The ground-state spin of Fe₈ as a sulfide-bridged trigonal prism with both ends capped

Sites 1, 8 are Fe³⁺ (s = 5/2); sites 2…7 are Fe²⁺ (s = 2). H = Σ J Sᵢ·Sⱼ over 15 bonds (model values, cm⁻¹):
J = 100 on 1–2, 1–3, 1–4, 2–3, 2–4, 3–4, 5–6, 5–7, 5–8, 6–7, 6–8, 7–8
J = 50 on 2–5, 3–6, 4–7
Without diagonalizing, which total spin from 0 to 17 has the least energy E(S)? M is the total Sᶻ.

Bounds are rounded outwards (lower ones down, upper ones up) unless marked “about”. Differences and the percentage come from the printed bounds.

Lieb–Mattis fails on the loop 1–2–3–1, with its 3 antiferromagnetic bonds. A best collinear state turns 3, 4, 5, 8 down and frustrates 1–2, 3–4, 5–8, 6–7, for an energy −6000 + 2×1800 = −2400 and |M| = 0.

S(A) sums the spins on the sites A, and a ⊗ b → c gives the sizes of two spins and of their sum. In a coupled state Sᵢ acts as gᵢS(A) (projection theorem), with g = 1 at first. Joining A to B adds the energy K times the product S(A)·S(B), where K = Σ J gᵢgⱼ over the bonds between them:
  Align S(2,4) to 4: g = 1/2, inner bonds 100×4 = 400.
  Align S(5,7) to 4: g = 1/2, inner bonds 100×4 = 400.
  S(5,7) with S₈, 4 ⊗ 5/2 → 3/2: product (3.75 − 20 − 8.75)/2 = −12.5, K = 2×100×(1/2) = 100, energy −1250; g scales by (20 − 12.5)/3.75 = 2 and −1.
  S₃ with S(5,7,8), 2 ⊗ 3/2 → 7/2: product (15.75 − 6 − 3.75)/2 = 3, K = 0, energy 0; g scales by (6 + 3)/15.75 = 4/7 and 3/7.
  S₁ with S(2,4), 5/2 ⊗ 4 → 3/2: product (3.75 − 8.75 − 20)/2 = −12.5, K = 2×100×(1/2) = 100, energy −1250; g scales by (8.75 − 12.5)/3.75 = −1 and 2.
  S(1,2,4) with S(3,5,7,8), 3/2 ⊗ 7/2 → 2: product (6 − 3.75 − 15.75)/2 = −6.75, K = 100×(−1)×(4/7) + 2×100×(4/7) + 2×50×(3/7) = 100, energy −675; g scales by (3.75 − 6.75)/6 = −1/2 and 3/2.
  S(1…5,7,8) with S₆, 2 ⊗ 2 → 0: product (0 − 6 − 6)/2 = −6, K = 50×(6/7) + 2×100×(9/14) + 100×(−9/14) = 750/7, energy −4500/7.
So min E ≤ 2×400 − 2×1250 − 675 − 4500/7 = −21125/7, with S = 0. A matrix-product state certifies E(0) ≤ −3160.1. Any sector with a lower bound above that is out.

Split H − 250M into solvable pieces, whose minima add up to a lower bound. M′ is a piece's own M:
  50 S₂·S₅ is least at 2 ⊗ 2 → 0: 50×(−6) = −300; likewise S₃·S₆ and S₄·S₇
  50 S(1,2,3,4)² − 250M′ is least at spin 3/2: 50×3.75 − 250×(3/2) = −187.5; likewise S(5,6,7,8)²
The pieces' fields total 250 on every site. Subtract the squares' s(s+1) terms, 2675. The sum is −3×300 − 2×187.5 − 2675 = −3950, so at M = S, E(S) ≥ −3950 + 250S. That reaches −3160.1 at S ≈ 3.16, and excludes S ≥ 4.

A moment bound minimizes ⟨H⟩ requiring only ⟨O†O⟩ ≥ 0 for spin polynomials O of a given degree (at degree 3, scalars and vectors on connected sites), and that S² acts as S(S+1) in the moments used. Optimality adds two facts about a sector's lowest state: ⟨[H, Sᵢ·Sⱼ×Sₖ]⟩ = 0, and ⟨[O, [H, O]]⟩ ≥ 0 for O = Σ c Sᵢ·Sⱼ. Certified bounds on E(S) (costs are for S = 0), with a dash where one wasn't run:
S | multiplets | degree 1 (6 moments, <0.1 s) ≥ | degree 2 (59, <0.1 s) ≥ | + optimality (59, <0.1 s) ≥ | + degree 3 (305, 0.6 s) ≥ | trial ≤
0 | 1325 | −3575.1 | −3215.5 | −3211.7 | −3177.8 | −3160.1
1 | 3785 | −3525.1 | −3166.1 | −3162.6 | −3130.7 | −3109.8
2 | 5720 | −3425.1 | −3066.6 | – | – | –
3 | 6910 | −3275.1 | −2913.6 | – | – | –
The spins not listed are already excluded.

Degree 1 removes none; degree 2 removes S = 2 and 3; optimality removes none; degree 3 removes S = 1. E(0) is enclosed to 17.7 cm⁻¹ (0.56% of 3160.1). So the ground state has S = 0, as the collinear state suggests. The lowest level of another spin lies between −3130.7 + 3160.1 = 29.4 and −3109.8 + 3177.8 = 68 cm⁻¹ higher. In H − hM, no higher spin crosses before h = 29.4 cm⁻¹, about 31 T at g = 2 (0.9337 cm⁻¹ per tesla).

Uncertified, symmetrized ⟨Sᵢ·Sⱼ⟩ at S = 0 in the last relaxation (trial state in brackets), for one bond of each symmetry class: −2.90 (−2.86) on 1–2, −1.25 (−1.27) on 2–3, −4.56 (−4.56) on 2–5.